The best shape of cluster for the mass-imbalanced Hubbard model on the tetrahelix at n = 1

Spin-½ electrons move on an infinite one-dimensional lattice. The bonds are of three types:
  α (first neighbours): j–(j+1), with t↑ = 1, t↓ = 0.6
  β (second neighbours): j–(j+2), with t↑ = 0.5, t↓ = 0.3
  γ (third neighbours): j–(j+3), with t↑ = 0.5, t↓ = 0.3
Each site has six bonds.

  H = Σ_bonds [−t↑ T↑_ij − t↓ T↓_ij] + Σ_sites U d_i,

with T↑_ij = c†_i↑ c_j↑ + h.c., T↓_ij = c†_i↓ c_j↓ + h.c., n_i = n_i↑ + n_i↓ and d_i = n_i↑ n_i↓. Here U = 10. There is n = 1 electron per site, with any magnetization, and e is the ground-state energy per site.

Which of these clusters of six sites gives the highest lower bound on e?
  (a) 0 1 4 7 10 12
  (b) 0 1 4 6 8 10
  (c) 0 2 5 7 8 11
  (d) 0 2 3 6 7 10
  (e) 0 1 2 5 6 7
  (f) 0 1 3 4 6 9
  (g) 0 1 2 3 5 6
  (h) 0 1 2 3 4 6
  (i) 0 1 2 3 4 5

Bounds are rounded outwards (lower ones down, upper ones up). Gaps come from the printed numbers.

Averaging a ground state over the lattice's symmetries keeps its energy and gives equivalent terms equal means. So if a cluster operator h has the same total coefficient, for each type of term, as one cell of H − μ Σ n_i, then e − μ = ⟨h⟩, which is at least the lowest level λ of h over all sectors of particle number and Sᶻ. Each bound has its own best μ, and a cluster's means refer to a mixture of the lowest states of h with the right density. A cell has one α bond, one β bond and one γ bond, so with the sites numbered as listed, equal weights are:
cluster | bonds | shape | weight of a bond (α, β, γ) | of a site
(a) | α 12, β 56, γ 23 34 45 | path | 1, 1, 1/3 | 1/6
(b) | α 12, β 34 45 56, γ 23 | path | 1, 1/3, 1 | 1/6
(c) | α 45, β 12 34, γ 23 35 56 | triangle, three dangling sites | 1, 1/2, 1/3 | 1/6
(d) | α 23 45, β 12, γ 13 34 56 | triangle, three dangling sites | 1/2, 1, 1/3 | 1/6
(e) | α 12 23 45 56, β 13 46, γ 34 | two triangles | 1/4, 1/2, 1 | 1/6
(f) | α 12 34, β 23 45, γ 13 24 35 56 | three triangles, one dangling site | 1/2, 1/2, 1/4 | 1/6
(g) | α 12 23 34 56, β 13 24 45, γ 14 35 46 | six triangles | 1/4, 1/3, 1/3 | 1/6
(h) | α 12 23 34 45, β 13 24 35 56, γ 14 25 46 | eight triangles | 1/4, 1/4, 1/3 | 1/6
(i) | α 12 23 34 45 56, β 13 24 35 46, γ 14 25 36 | ten triangles | 1/5, 1/4, 1/3 | 1/6

Upper bounds come from trial states. Uncorrelated sites, filled at random so as to minimize just the on-site terms, have energy 0. A Hartree–Fock state in a doubled cell (local spins up to 0.48, hardly any net spin) gives e ≤ −0.1636. Matrix-product states of bond dimension 16, 40 and 100 give e ≤ −0.1961, −0.1981 and −0.1984. A gap is the distance from a lower bound to −0.1984, relative to the energy 0.1984 gained over the uncorrelated sites.

Each bound is at its best μ. N lists the particle numbers in one optimal mixture, with uncertified probabilities.
cluster | equal weights | optimized weights | gap | N | seconds
(a) | −1.3557 | −1.0303 | 419% | 4 (0.006), 5 (0.057), 6 (0.874), 7 (0.057), 8 (0.006) | 1
(b) | −1.1653 | −0.8636 | 335% | 5 (0.02), 6 (0.96), 7 (0.02) | 1
(c) | −1.1275 | −0.5786 | 192% | 5 (0.027), 6 (0.946), 7 (0.027) | 5
(d) | −0.8472 | −0.5731 | 189% | 5 (0.03), 6 (0.94), 7 (0.03) | 3
(e) | −0.6019 | −0.4285 | 116% | 6 | 0.9
(f) | −0.7329 | −0.5193 | 162% | 4 (0.006), 5 (0.067), 6 (0.884), 7 (0.007), 8 (0.036) | 2
(g) | −0.3539 | −0.2796 | 41% | 6 (0.99), others (0.01) | 4
(h) | −0.3218 | −0.2381 | 20% | 5 (0.007), 6 (0.986), 7 (0.007) | 3
(i) | −0.2753 | −0.2465 | 24% | 6 | 0.9

Cluster (h) is best after optimization, while with equal weights (i) is best. More bonds do not settle it: (i) has 12, against 11 in (h). Reweighting helps (c) most, by 0.5489.

The weights of (a), at μ = 5, round to
  h = −0.6 T↓_12 − 0.3 T↓_56 − 0.2 T↓_23 − 0.1 T↓_45 − T↑_12 − 0.5 T↑_56 − 0.33 T↑_23 − 0.17 T↑_45 + 1.84 d_1 + 4.83 d_2 − 0.01 d_3 + 2.42 d_5 + 0.92 d_6 − 0.92 n_1 − 2.42 n_2 + 0.01 n_3 − 1.21 n_5 − 0.46 n_6.
With 0, 1, 2, … electrons the lowest levels are about 0.00, −2.95, −4.43, −5.50, −6.035, −6.037, −6.035, −6.029, −6.025, −5.49, −4.42, −2.94, 0.00. The proved minimum gives e ≥ −6.0368 + 5 = −1.0368. A separate certificate, not shown, has less rounded coefficients, and its own minimum over all particle numbers gives −1.0303.

The weights of (i), at μ = 4.68, round to
  h = −0.14(T↓_12 + T↓_56)/2 − 0.3(T↓_23 + T↓_45)/2 − 0.16 T↓_34 − 0.02(T↓_13 + T↓_46)/2 − 0.28(T↓_24 + T↓_35)/2 − 0.16(T↓_14 + T↓_36)/2 − 0.14 T↓_25 − 0.26(T↑_12 + T↑_56)/2 − 0.49(T↑_23 + T↑_45)/2 − 0.25 T↑_34 − 0.08(T↑_13 + T↑_46)/2 − 0.42(T↑_24 + T↑_35)/2 − 0.26(T↑_14 + T↑_36)/2 − 0.24 T↑_25 + 0.26(d_1 + d_6)/2 + 4.7(d_2 + d_5)/2 + 5.04(d_3 + d_4)/2 − 0.23(n_1 + n_6)/2 − 2.15(n_2 + n_5)/2 − 2.3(n_3 + n_4)/2.
The levels are about 0.00, −1.84, −3.16, −3.92, −4.68, −4.81, −4.926, −4.909, −4.87, −4.05, −2.54, −1.00, 0.64. The proved minimum gives e ≥ −4.9265 + 4.68 = −0.2465.

For (h), at μ = 5, h is the sum over rows of the coefficient times the average of the operators.
operators | equal share | mean at equal shares (uncertified) | optimized coefficient, rounded
T↑_ij on α bonds, total −1:
  T↑_12 | 1/4 | 0.34 | −0.15
  T↑_23 | 1/4 | 0.28 | −0.2
  T↑_34 | 1/4 | 0.26 | −0.35
  T↑_45 | 1/4 | 0.34 | −0.3
T↓_ij on α bonds, total −0.6:
  T↓_12 | 1/4 | 0.33 | −0.09
  T↓_23 | 1/4 | 0.24 | −0.13
  T↓_34 | 1/4 | 0.22 | −0.21
  T↓_45 | 1/4 | 0.33 | −0.17
T↑_ij on β bonds, total −0.5:
  T↑_13 | 1/4 | 0.09 | −0.09
  T↑_24 | 1/4 | −0.01 | −0.28
  T↑_35 | 1/4 | 0.09 | −0.11
  T↑_56 | 1/4 | 0.07 | −0.02
T↓_ij on β bonds, total −0.3:
  T↓_13 | 1/4 | −0.07 | −0.07
  T↓_24 | 1/4 | 0.02 | −0.12
  T↓_35 | 1/4 | −0.06 | −0.09
  T↓_56 | 1/4 | −0.03 | −0.02
T↑_ij on γ bonds, total −0.5:
  T↑_14 | 1/3 | 0.11 | −0.21
  T↑_25 | 1/3 | 0.12 | −0.13
  T↑_46 | 1/3 | 0.19 | −0.16
T↓_ij on γ bonds, total −0.3:
  T↓_14 | 1/3 | 0.10 | −0.12
  T↓_25 | 1/3 | 0.10 | −0.09
  T↓_46 | 1/3 | 0.12 | −0.09
d_i, total 10:
  d_1 | 1/6 | 0.03 | 0.16
  d_2 | 1/6 | 0.03 | 2.51
  d_3 | 1/6 | 0.04 | 1.1
  d_4 | 1/6 | 0.03 | 5.81
  d_5 | 1/6 | 0.03 | 0.42
  d_6 | 1/6 | 0.01 | 0
n_i, total −5:
  n_1 | 1/6 | 1.01 | −0.09
  n_2 | 1/6 | 0.99 | −1.22
  n_3 | 1/6 | 1.02 | −0.6
  n_4 | 1/6 | 0.98 | −2.87
  n_5 | 1/6 | 1.01 | −0.22
  n_6 | 1/6 | 1.01 | 0
The levels are about 0.00, −3.04, −4.34, −4.96, −5.16, −5.239, −5.239, −5.236, −5.16, −4.94, −4.41, −3.07, 0.00. The proved minimum gives e ≥ −5.2391 + 5 = −0.2391. A separate certificate with less rounded coefficients gives −0.2381. Equal weights let ⟨T↓_45⟩ exceed ⟨T↓_34⟩ by 0.11, and the optimum brings both to about 0.21.

The gap 0.0397 of (h) splits among the terms of H by the difference of their uncertified means:
term | coefficient per site | mean in the bound | in the best trial state | part of the gap
T↑_ij on α bonds | −1 | 0.2235 | 0.2051 | 0.018
T↓_ij on α bonds | −0.6 | 0.2134 | 0.1906 | 0.014
T↑_ij on β bonds | −0.5 | 0.0423 | 0.0169 | 0.013
T↓_ij on β bonds | −0.3 | −0.0234 | −0.0024 | −0.006
T↑_ij on γ bonds | −0.5 | 0.1263 | 0.0633 | 0.032
T↓_ij on γ bonds | −0.3 | 0.1195 | 0.0514 | 0.020
d_i | 10 | 0.0227 | 0.0176 | −0.051

Two shapes can share H, each adding its own λ. Pairing (h) with (i) gives −0.2380, and pairing it with (a), (b), (c), (d), (e), (f) or (g) gains nothing at this precision.

Result: −0.2380 ≤ e ≤ −0.1984, a gap of 20%. The lower bound comes from pairing (h) with (i), by a separate certificate that is not shown. The best mean-field energy found, −0.1636, is too high by 0.0348 to 0.0744.

With U tripled, the optimized bounds become (a) −0.3925, (b) −0.3119, (c) −0.2059, (d) −0.2049, (e) −0.1465, (f) −0.1873, (g) −0.0919, (h) −0.0785 and (i) −0.0864, so the lead is unchanged.